An exciton in a spherical nanocrystal

An electron (1) and a hole (2) have the mass ratio m₂/m₁ = 4. In excitonic units, without image forces, H = −0.4∇₁² − 0.1∇₂² − 1/r₁₂, in the continuum ball r < 0.25, with ψ = 0 at its wall. Enclose E, the lowest L = 0 level.

Bounds are rounded outwards (lower ones, floors and orbital energies down, and upper ones and Ritz values up). Gaps and differences come from the printed numbers.

With T₁ and T₂ the kinetic terms, 0.1T₁ + 0.005T₂ − 1/r₁₂ is hydrogen-like with 1/μ = 0.081, so it's at least −μ/2 ≥ −6.2. The rest, with 0.9T₁ and 0.995T₂, has independent particles. Their orbitals, bounded by local energies and named as in hydrogen, put floors under the first levels. The last column is an estimate from above, from the largest basis below.
level | orbitals | their energies | floor | Ritz value
1 | 1s 1s | 56.8, 15.7 | 66.3 | 71.7
2 | 1s 2s | 56.8, 62.8 | 113.4 | 119.2
3 | 2p 2p | 116.2, 32.1 | 142.1 | 153.9
4 | 1s 3s | 56.8, 141.4 | 192.0 | 198.1
5 | 2p 3p | 116.2, 95.0 | 205.0 | 217.3
Given a floor ρ under level 2, Temple's inequality is E ≥ ⟨H⟩ − variance/(ρ − ⟨H⟩) for ⟨H⟩ < ρ. Lehmann's method optimizes it, and can use any later floor that exceeds the previous level's Ritz value, as at levels 2, 3, 4 and 5.

Let x₁, x₂ and x₁₂ be the distances in units of the radius. Trial functions are (1 − x₁)(1 − x₂) times a polynomial Q in them.
Q = 1 has, in the unit ball, ⟨−½∇₁²⟩ = 5, ⟨−½∇₂²⟩ = 5 and ⟨1/x₁₂⟩ = 25/14. In H these count 12.8, 3.2 and −4 times. So ⟨H⟩ ≈ 64.000 + 16.000 − 7.143, and E ≤ 72.9. With variance 898.3, Temple subtracts 898.3/40.54: E ≥ 50.6, which is weaker than level 1's floor.
Q = 4 − x₁₂ has ⟨−½∇₁²⟩ = 2937/584, ⟨−½∇₂²⟩ = 2937/584 and ⟨1/x₁₂⟩ = 29485/15184. So ⟨H⟩ ≈ 64.37 + 16.09 − 7.77, and E ≤ 72.7. With variance 695.5, Temple subtracts 695.5/40.71: E ≥ 55.6, which is weaker than level 1's floor.
Q = 14 + 19x₁ + 17x₂ − 5x₁₂ − 16x₁² − 2x₁x₂ − 18x₂² − x₁x₁₂ + 2x₂x₁₂ + x₁₂² has ⟨−½∇₁²⟩ ≈ 4.94307, ⟨−½∇₂²⟩ ≈ 4.95216 and ⟨1/x₁₂⟩ ≈ 1.86558. So ⟨H⟩ ≈ 63.27 + 15.85 − 7.46, and E ≤ 71.7. With variance 7.654, Temple subtracts 7.654/41.74: E ≥ 71.4.

All Q up to a given degree, with gaps relative to ⟨1/r₁₂⟩ ≈ 7.48:
degree | functions | level whose floor is used | Lehmann lower | Ritz upper | relative gap | seconds, given the integrals
0 | 1 | 2 | 50 | 72.9 | 3.1 | 0.007
1 | 4 | 2 | 60 | 72.51 | 1.7 | 0.02
2 | 10 | 2 | 71.564 | 71.6547 | 0.012 | 0.01
3 | 20 | 4 | 71.633 | 71.6516 | 0.0025 | 0.01
4 | 35 | 5 | 71.64948 | 71.649652 | 2.3e-5 | 0.02
5 | 56 | 5 | 71.649596 | 71.6496368 | 5.5e-6 | 0.02
7 | 120 | 5 | 71.6496315 | 71.64963415 | 3.5e-7 | 0.04
9 | 220 | 4 | 71.64963359 | 71.64963408 | 6.6e-8 | 0.08
The first of these printed bounds to beat the floor 66.3 is at degree 2.

At degree 5, keeping only some powers of x₁₂, with the best Ritz value standing for E:
powers | functions | Lehmann | Ritz | E − Lehmann | Ritz − E
0 only | 21 | 71.42 | 71.77 | 0.23 | 0.12
0, 2, 4 | 34 | 71.55 | 71.663 | 0.10 | 0.013
0, 1 | 36 | 71.640 | 71.6528 | 0.0096 | 0.0032

The best function's kinetic energies are 63.27 and 15.86 (uncertified). First-order theory gives π²/0.125 − 1.78607/0.25 ≈ 71.813, which misses a correlation energy of 0.16. As the radius varies:
radius | lower | upper
0.15 | 207.256 | 207.257
0.2 | 114.277 | 114.278
0.25 | 71.649 | 71.650
0.3 | 48.713 | 48.714